The fourth electron miniband of an InAs/InP superlattice with eight layers in 45.5 nm

At zero in-plane momentum, an electron's envelope u(z) has H = −(d/dz) p (d/dz) + V, with p = (38.1/m) meV nm² for a relative mass m. These model layers repeat without end:

layer | material | d (nm) | V (meV) | m
1 | InP | 2 | 600 | 0.08
2 | InAs | 12 | 0 | 0.023
3 | InP | 1.2 | 600 | 0.08
4 | InAs | 10 | 0 | 0.023
5 | InP | 0.8 | 600 | 0.08
6 | InAs | 7 | 0 | 0.023
7 | InP | 2.5 | 600 | 0.08
8 | InAs | 10 | 0 | 0.023

Enclose miniband 4 for all Bloch vectors, in meV.

All bounds are rounded outwards (lower ones down, upper ones up). Widths, gaps and percentages come from the printed bounds.

A free (Neumann) cut lets u jump, so it can only lower the levels. A hard (Dirichlet) one forces u = 0, and can only raise them. Neither leaves any dependence on the Bloch vector. Cutting all eight interfaces leaves boxes with levels V + p(jπ/d)², from j = 0 if free and j = 1 if hard. Here p ≈ 476.25, 1656.52, 476.25, 1656.52, 476.25, 1656.52, 476.25, 1656.52 and pπ²/d² ≈ 1175.1, 113.54, 3264.2, 163.49, 7344.4, 333.66, 752.06, 163.49. Rounded outwards, the free levels start 0, 0, 0, 0, 113 and the hard ones 114, 164, 164, 334, 455.

Cutting through the middles of layers 1, 3, 5 and 7 leaves four wells.

between layers | lowest free levels ≥ | lowest hard levels ≤
1 and 3 | 40.00, 188.47 | 62.63, 263.04
3 and 5 | 39.60, 226.22 | 96.42, 400.82
5 and 7 | 69.97, 407.53 | 142.40, 636.89
7 and 1 | 58.00, 262.54 | 73.19, 320.09

Sorted, these put miniband 4 in [69.97, 142.40] and miniband 5 above 188.47, which proves a gap between them.

Each level is certified by a count. A layer's solution with end values u and w gives ⟨H − E⟩ = a(u² + w²) − 2buw, where q = √(|E − V|/p), a = pq cot qd and b = pq/sin qd (hyperbolic if E < V). Adding these forms gives an exact Schur complement, a cyclic matrix in which neighbouring interfaces couple by −b (the last by +b if u is antiperiodic). So the levels below E number Σ ⌊qd/π⌋, over layers with E > V, plus that matrix's negative pivots (Wittrick–Williams).

By Floquet theory the bottom of miniband 4 is the fourth antiperiodic level. At E = 111.37, with p and q unrounded in the later columns:

layer | E − V | q | qd | a | b
1 | −488.63 | 1.0129 | 2.026 | 499.479 | 129.495
2 | 111.37 | 0.2593 | 3.111 | −14258.663 | 14265.131
3 | −488.63 | 1.0129 | 1.215 | 575.436 | 313.715
4 | 111.37 | 0.2593 | 2.593 | −702.621 | 823.507
5 | −488.63 | 1.0129 | 0.810 | 720.245 | 534.829
6 | 111.37 | 0.2593 | 1.815 | −107.039 | 442.656
7 | −488.63 | 1.0129 | 2.532 | 488.533 | 77.167
8 | 111.37 | 0.2593 | 2.593 | −702.621 | 823.507

From the interface before layer 1, the diagonal is −203.142, −13759.184, −13683.227, −127.185, 17.624, 613.206, 381.494, −214.088 and the corner entry 823.507. These rounded entries have pivots −203, −13677, 1196, −209, 3255, 525, 8.5, 37.0, of the same signs as the exact ones, so the count is 0 + 3 = 3 and the bottom is above 111.37.

The top of miniband 4 is the fourth periodic level. At E = 111.86:

layer | E − V | q | qd | a | b
1 | −488.14 | 1.0124 | 2.025 | 499.2635 | 129.5660
2 | 111.86 | 0.2599 | 3.118 | −18489.7788 | 18494.7890
3 | −488.14 | 1.0124 | 1.215 | 575.2722 | 313.7856
4 | 111.86 | 0.2599 | 2.599 | −713.2662 | 833.0950
5 | −488.14 | 1.0124 | 0.810 | 720.1243 | 534.8854
6 | 111.86 | 0.2599 | 1.819 | −109.1000 | 444.0736
7 | −488.14 | 1.0124 | 2.531 | 488.3040 | 77.2277
8 | 111.86 | 0.2599 | 2.599 | −713.2662 | 833.0950

From the interface before layer 1, the diagonal is −214.0027, −17990.5153, −17914.5066, −137.9940, 6.8581, 611.0243, 379.2040, −224.9622 and the corner entry −833.0950. These rounded entries have pivots −214, −17912, 1182, −221, 3143, 520, −0.030, 2872, of the same signs as the exact ones, so the count is 0 + 4 = 4 and the top is below 111.86.

Bisecting on the same count gives the levels for each choice of cut:

cut at | bottom ≥ | top ≤ | excess over the last row's width | time
every interface | 0 | 334 | 6.9×10⁴% | –
every barrier | 69.97 | 142.40 | 1.5×10⁴% | 0.7 s
middle of layer 1 only | 111.336 | 111.879 | 12% | 0.1 s on average
middle of layer 2 only | 67 | 214 | 3.0×10⁴% | –
middle of layer 3 only | 107.0 | 117.2 | 2012% | –
middle of layer 4 only | 73 | 207 | 2.8×10⁴% | –
middle of layer 5 only | 75.0 | 134.7 | 1.2×10⁴% | –
middle of layer 6 only | 102 | 213 | 2.3×10⁴% | –
middle of layer 7 only | 107.05 | 115.99 | 1751% | –
middle of layer 8 only | 68 | 214 | 3.0×10⁴% | –
no cut | 111.376 | 111.859 | – | 0.1 s

The free cut in layer 5 loses about 36 at the bottom. Adding γu² just after it and subtracting γu² just before it changes nothing in the uncut crystal, but makes the bound 101.010 at γ = 440, 111.375 at γ = 880 and 94.269 at γ = 1800 meV nm. These γ are chosen from the uncut crystal's edge state, as about half, once and twice its p(du/dz)/u ≈ 881 there.

With no cut, the bottom is also at most 111.377 and the top at least 111.858, so the width lies in [0.481, 0.483]. Miniband 3 ends in [67.630, 67.631], so the gap below lies in [43.745, 43.747]. Miniband 5 starts in [214.737, 214.738], so the gap above lies in [102.878, 102.880].